Two electrons in a plane and a fixed charge of 1.2, odd under reflection: a lower bound from the local energy, built term by term

Electrons 1 and 2 move in the xy plane around a fixed nucleus of charge 1.2. Their distances from it are a and b, and from each other u, and ∇ acts on the coordinates of both. E is the lowest level with orbital angular momentum 0 whose spatial wave function is odd under y → −y. In atomic units
  H = −∇²/2 + V, with V = −6/(5a) − 6/(5b) + 1/u.
A large variational calculation gives E ≈ −0.364667 (computed), and the continuum for this symmetry starts at −0.32 (the symmetry rules out s orbitals). The task is to prove a lower bound without a basis set.

Use Hylleraas's coordinates s = a + b, t = a − b and u. Let p = ab, and let c = (a² + b² − u²)/(2ab) be the cosine of the angle at the nucleus. So V = 1/u − 6s/(5p), and the configurations are |t| ≤ u ≤ s. The Cartesian coordinates x₁, y₁, x₂, y₂ are measured from the nucleus. The lowest state is unique and has no nodes beyond those that its symmetry forces, so it is χ times a function of s, t and u that is even in t, where χ = x₁y₂ − y₁x₂. As ∇²χ = 0, ∇²(χf) = χΔf, where Δf = ∇²f + 2∇χ·∇f/χ. Then
  |∇s|² = 2, |∇t|² = 2, |∇u|² = 2, ∇s·∇t = 0, ∇s·∇u = s(1 − c)/u, ∇t·∇u = t(1 + c)/u, Δs = 3s/p, Δt = −3t/p, Δu = 6/u.

The local energy of φ = χ exp(−S) is
  W = Hφ/φ = V + ΔS/2 − |∇S|²/2.
For any state ψ of this form, integration by parts gives ⟨ψ|H − W|ψ⟩ = ∫|∇ψ − ψ∇φ/φ|²/2 ≥ 0, so E ≥ inf W (Barta's inequality). Here S must be finite inside the region. It may have cusps, but no kink across a surface, which would add a delta function to W. W is concave in the coefficients of S, so optimizing them is a convex problem with one constraint for each configuration, and only a few constraints are active. Adding a multiple of f to S changes W at the rate Δf/2 − ∇S·∇f. It can raise the best bound by at most its coefficient times the sum of these rates, weighted by the active constraints' Lagrange multipliers. Limits are for ε → 0⁺. Where W diverges, the constraint is that its leading coefficient is not negative, and the rates are those of that coefficient. The rates use the printed coefficients. Multipliers and optimized values are only computed. The multipliers add up to 1, apart from those where W diverges, and negligible ones are left out. “Proved” means that W ≥ the bound, with its denominators cleared, was verified rigorously for all configurations by Bernstein subdivision. Proved bounds are rounded down, and the gaps and their percentages come from the bounds and E as printed.

Start with S = αs + βu, for which
  W = (3β + 1)/u − α² − β² − αβs(1 − c)/u + 3(5α − 4)s/(10p).
With β = 0 and α = 0.8, E ≥ −0.64 is proved, which leaves a gap of 0.28 to the computed E.
At the optimum, the active constraints are:
  (1) s = 2/ε, t = 1/ε, u = 1/ε (both far away, in line on the same side of the nucleus): W → −α² − β², multiplier 1
  (2) s = 5 + ε, t = 5, u = 5 (electron 2 at the nucleus, in line on the same side of the nucleus): εW → 3α − 2.4, multiplier 0.53

Each new term comes from a scan of simple ones, with constants sized from the variational wave function. Every candidate in turn is added, with all the coefficients roughly optimized, and one is picked by how much of the gap it closes, with a penalty for a long Δf. The other candidates shown are sampled afterwards, favouring those that gain, but leaving out any that beat it or nearly tie. Pairs of the candidates shown are tried too, though some may be skipped. A pair is kept only if it looks clearly better than those tried that include the term picked and have no tiny coefficient. The search also tries dropping a term that it added earlier, or changing any constant in it. These tries are reported only when they are adopted.

Round 1. About 100 candidates are tried for a term γf, including these:
  f = ln(10 + a) + ln(10 + b), Δf = 3/(a(10 + a)) − 1/(10 + a)² + 3/(b(10 + b)) − 1/(10 + b)².
  f = t²/u, Δf = −2t²(3 + 2c)/u³ + 4/u − 6t²/(up).
  f = ln(20 + a²) + ln(20 + b²), Δf = 8/(20 + a²) − 4a²/(20 + a²)² + 8/(20 + b²) − 4b²/(20 + b²)².
  f = ln(1 + a) + ln(1 + b), Δf = 3/(a(1 + a)) − 1/(1 + a)² + 3/(b(1 + b)) − 1/(1 + b)².
  f = u², Δf = 16. It makes ε²W → −4γ² at s = 1/ε, t = 0, u = 1/ε, so γ = 0.
With all the coefficients optimized again:
  f | rates at (1), (2) | weighted sum | best γ | bound
  ln(10 + a) + ln(10 + b) | 0, 0.3 | 0.16 | 8.8 | −0.438
  t²/u | 0, −6 | −3.2 | −0.059 | −0.479
  ln(20 + a²) + ln(20 + b²) | 0, 0 | 0 | no gain (meaning under about 1% of what is left to gain)
  ln(1 + a) + ln(1 + b) | 0, 3 | 1.6 | 0.95 | −0.489
Keep ln(10 + a) + ln(10 + b), so that S = αs + βu + γ(ln(10 + a) + ln(10 + b)).
With γ = 9, β = −0.04 and α = −0.02, E ≥ −0.439 is proved, which leaves a gap of 0.074.
At the optimum, the active constraints are:
  (1) s = 5.3, t = 0.35, u = 5.3 (in line on opposite sides of the nucleus): multiplier 0.51
  (2) s = 10.57, t = 8.21, u = 8.21 (in line on the same side of the nucleus): multiplier 0.49
Constraint (1) lies on s = u, where
  W = (3β + 1)/u + 3γ/((10 + 0.5t + 0.5u)(t + u)) − γ/(2(10 + 0.5t + 0.5u)²) + 6γ/((20 − t + u)(u − t)) − 2γ/(20 − t + u)² + 6(5α − 4)u/(5(u² − t²)) − (α + β + 0.5γ/(10 + 0.5t + 0.5u) + γ/(20 − t + u))² − (0.5γ/(10 + 0.5t + 0.5u) − γ/(20 − t + u))².

Round 2. About 100 candidates are tried for a term δf, including these:
  f = u²/(5 + u), Δf = 16/(5 + u) − 14u/(5 + u)² + 4u²/(5 + u)³.
  f = t⁴/s³, Δf = 24t²/s³ + 24t⁴/s⁵ − 21t⁴/(s³p).
  f = t²/(s + u), Δf = 4/(s + u) − 6t²/(p(s + u)) − 2t²(5 + 2c)/(u(s + u)²) − 3st²/(p(s + u)²) + 4st²(1 − c)/(u(s + u)³) + 8t²/(s + u)³.
  f = t²/u.
With all the coefficients optimized again:
  f | rates at (1), (2) | weighted sum | best δ | bound
  u²/(5 + u) | −0.52, 0.70 | 0.078 | 0.31 | −0.425
  t⁴/s³ | 0.0099, −0.42 | −0.20 | −0.0063 | −0.437
  t²/(s + u) | 0.19, −0.74 | −0.27 | −0.12 | −0.417
  t²/u | 0.37, −2.2 | −0.89 | −0.070 | −0.400
Keep t²/u, so that S = αs + βu + γ(ln(10 + a) + ln(10 + b)) + δt²/u.
With δ = −0.07, γ = 4, β = −0.1 and α = 0.36, E ≥ −0.401 is proved, which leaves a gap of 0.036.
At the optimum, the active constraints are:
  (1) s = 14.1, t = 10, u = 11 (55° apart as seen from the nucleus): multiplier 0.56
  (2) s = 3.64, t = 0, u = 3.64 (in line on opposite sides of the nucleus): multiplier 0.44
Constraint (2) lies on s = u, t = 0, where
  W = (30α + 15β + 10δ − 19)/(5u) + 6γ/(u(10 + 0.5u)) − γ/(10 + 0.5u)² − (α + β + γ/(10 + 0.5u))².

Round 3. About 90 candidates are tried for a term ηf, including these:
  f = t⁴/(3 + s)³, Δf = 24t²/(3 + s)³ − 12t⁴/(p(3 + s)³) − 9st⁴/(p(3 + s)⁴) + 24t⁴/(3 + s)⁵.
  f = t²/s, Δf = 4/s + 4t²/s³ − 9t²/(sp).
  f = u²/(3 + s), Δf = 16/(3 + s) − 4s(1 − c)/(3 + s)² − 3su²/(p(3 + s)²) + 4u²/(3 + s)³.
  f = t⁴/(3 + s)⁴, Δf = 24t²/(3 + s)⁴ − 12t⁴/(p(3 + s)⁴) − 12st⁴/(p(3 + s)⁵) + 40t⁴/(3 + s)⁶.
With all the coefficients optimized again:
  f | rates at (1), (2) | weighted sum | best η | bound
  t⁴/(3 + s)³ | 0.33, 0 | 0.18 | 0.013 | −0.398
  t²/s | 0.19, 0.55 | 0.35 | 0.053 | −0.390
  u²/(3 + s) | 0.67, −0.48 | 0.16 | 0.075 | −0.391
  t⁴/(3 + s)⁴ | 0.025, 0 | 0.014 | 0.44 | −0.395
Keep t²/s, so that S = αs + βu + γ(ln(10 + a) + ln(10 + b)) + δt²/u + ηt²/s.
With η = 0.05, δ = −0.115, γ = 3, β = −0.124 and α = 0.443, E ≥ −0.391 is proved, which leaves a gap of 0.026.
At the optimum, the active constraints are:
  (1) s = 10.85, t = 7.31, u = 9.04 (83° apart as seen from the nucleus): multiplier 0.63
  (2) s = 4.2, t = 0, u = 3 (91° apart as seen from the nucleus): multiplier 0.33
  (3) s = 7.8, t = 6.4, u = 7.8 (in line on opposite sides of the nucleus): multiplier 0.04
Constraint (2) lies on t = 0, where
  W = −β²(s² − u²)/s² + 2(15α + 5η − 12)/(5s) + (3β + 2δ + 1)/u + 6γ/(s(10 + 0.5s)) − γ/(10 + 0.5s)² − (α + βu/s + γ/(10 + 0.5s))².

Round 4. About 90 candidates are tried for a term ζf, including these:
  f = u³/(10 + s)², Δf = 30u/(10 + s)² − 12su(1 − c)/(10 + s)³ − 6su³/(p(10 + s)³) + 12u³/(10 + s)⁴.
  f = u³/(3 + s)², Δf = 30u/(3 + s)² − 12su(1 − c)/(3 + s)³ − 6su³/(p(3 + s)³) + 12u³/(3 + s)⁴.
  f = u²/(3 + s).
  f = su²/(30 + s² + t²).
With all the coefficients optimized again:
  f | rates at (1), (2), (3) | weighted sum | best ζ | bound
  u³/(10 + s)² | 0.076, 0.097, −0.61 | 0.055 | 0.0065 | −0.3896
  u³/(3 + s)² | 0.21, 0.30, −2.1 | 0.15 | 0.022 | −0.3880
  u²/(3 + s) | 0.082, 0.34, −1.7 | 0.096 | 0.052 | −0.3866
  su²/(30 + s² + t²) | 0.033, 0.29, −0.043 | 0.11 | 0.093 | −0.3843
Keep su²/(30 + s² + t²), so that S = αs + βu + γ(ln(10 + a) + ln(10 + b)) + δt²/u + ηt²/s + ζsu²/(30 + s² + t²).
With ζ = 0.09, η = 0.05, δ = −0.1, γ = 3.6, β = −0.192 and α = 0.39, E ≥ −0.3847 is proved, which leaves a gap of 0.020.

So far, S = 0.39s − 0.192u + 3.6(ln(10 + a) + ln(10 + b)) − 0.1t²/u + 0.05t²/s + 0.09su²/(30 + s² + t²)
gives E ≥ −0.3847. The gap is 7.3% of the first one, and 45% of the binding energy. Optimized, all the terms give −0.384, and leaving out one that was added earlier would give:
  without ln(10 + a) + ln(10 + b): −0.471
  without t²/u: −0.424
  without t²/s: −0.392

The search went further. Those steps are left out, as each gained little or was not proved, but they did lead to a better bound. The best one proved is E ≥ −0.3822, which leaves a gap of 0.018, and comes from
  S = 0.459s − 0.224u + 2.9(ln(10 + a) + ln(10 + b)) − 0.106t²/u + 0.05t²/s + 0.094su²/(30 + s² + t²) + 7u/(10 + s)².